Bose–Bose mixture on the honeycomb bilayer at filling 1/2 + 1/4

Each site of the infinite honeycomb bilayer (one layer directly above the other) holds any number of bosons a and b, with n = n_a + n_b. A site has 3 in-plane bonds and 1 interlayer bond.
H = −Σ_in-plane K_ij − ½ Σ_interlayer K_ij + Σ u_i, with K_ij = a_i†a_j + b_i†b_j + h.c. and u = (3/2)n_a(n_a − 1) + 3n_b(n_b − 1) + (3/2)n_a n_b.
Bound e, the lowest energy per site at mean density ⟨n_a⟩ = 1/2 and ⟨n_b⟩ = 1/4.

Bounds and percentage ranges are rounded outwards (lower ends down, upper ends up). Gaps and other percentages come from the printed numbers.

Anderson's bound writes H as a sum of overlapping cluster Hamiltonians h, each at least its lowest level. A chemical potential handles the density: replacing u by v = u + 2.2n_a + 2.8n_b shifts e by 1.8. Each h conserves N = Σ n, so small N can be diagonalized (levels at or near the minimum are rounded down, to certified floors). For the tail of large N, h is bounded by a sum of one-site floors, since ±K_ij ≤ n_i + n_j, and minimizing over the composition gives u ≥ (21/16)n² − (3/2)n_a − 3n_b. Of the coefficients of n_a and n_b, the lower is used for n.
An in-plane bond has h = −K₁₂ + (2/7)(v₁ + v₂). On |a, b⟩, |ab, 0⟩ (symmetrized) it is [10/7, −2; −2, 13/7]. For N = 0…5 the lowest levels, with their (N_a, N_b), are 0, −0.3715 (1, 0), −0.369 (1, 1), −0.147 (2, 1), 0.483 (3, 1), 1.529 (4, 1). For whole n the floor is 0.375n² − (37/35)n ≥ n − 783/280 on each end, so h ≥ N − 783/140, which is at least 0.4071 from N = 6 on.
An interlayer bond has 1/2 times the h of an in-plane bond.
So e ≥ −1.8 + 3/2 × (−0.3715) + 1/2 × (−0.1858) ≥ −2.451.

Trial states bound e from above. The best Gutzwiller product of one-site states that was found has probabilities P(0), P(1), … ≈ 0.411, 0.444, 0.129, 0.015, 0.001, <0.001, … with |⟨a⟩| = 0.69 and |⟨b⟩| = 0.48. From its unrounded amplitudes, on-site energy 0.419 and hopping −2.496 give e ≤ −2.077. Products of clusters of 2 sites, holding 1/3 of the in-plane bonds, give −2.085. Those of 3 sites, holding 4/9 of the in-plane bonds, give −2.089.

In the table, a cluster's bonds first have equal weights within a class, each with its share of its ends. Then each u, n_a, n_b and bond gets its own weight. The chemical potential is optimized for every entry. Sectors up to the listed N (lower for a row's smaller clusters) are certified one by one, on symmetric states, which hold the lowest level by Perron–Frobenius. Gaps from the reweighted bounds to −2.089 are relative to T = 2.49, the size of the hopping energy in the cluster product.
clusters | sites | N ≤ | states in the largest sector | e ≥ (equal) | e ≥ (reweighted) | gap | seconds
bonds | 2, 2 | 18 | 50 | −2.448 | −2.448 | 14% | 1
pairs of adjacent bonds of one class + interlayer bonds | 3, 2 | 10 | 225 | −2.362 | −2.344 | 10% | 0.9
4-rings | 4 | 12 | 1776 | −2.342 | −2.342 | 10% | 2

At the optimum the 4-site cluster has N = 3, and P(n) ≈ 0.370, 0.512, 0.115, 0.003, <0.001, …, against 0.408, 0.449, 0.128, 0.014, 0.001, <0.001, … in the cluster product. Thus −2.342 ≤ e ≤ −2.089, and the Gutzwiller bound is too high by 0.48% to 11% of T.

With the hopping scaled by s, using reweighted pairs of adjacent bonds of one class + interlayer bonds:
s | e ≥ | Gutzwiller e ≤
1/4 | −0.460 | −0.326
1/2 | −1.069 | −0.865
3/4 | −1.701 | −1.460
5/4 | −2.991 | −2.706
3/2 | −3.641 | −3.342
2 | −4.945 | −4.625
As e is concave in s, the true hopping energy at s = 1 is at least (−4.945 + 2.089)/1 = −2.856 and at most (−2.089 + 0.46)/0.75 = −2.172.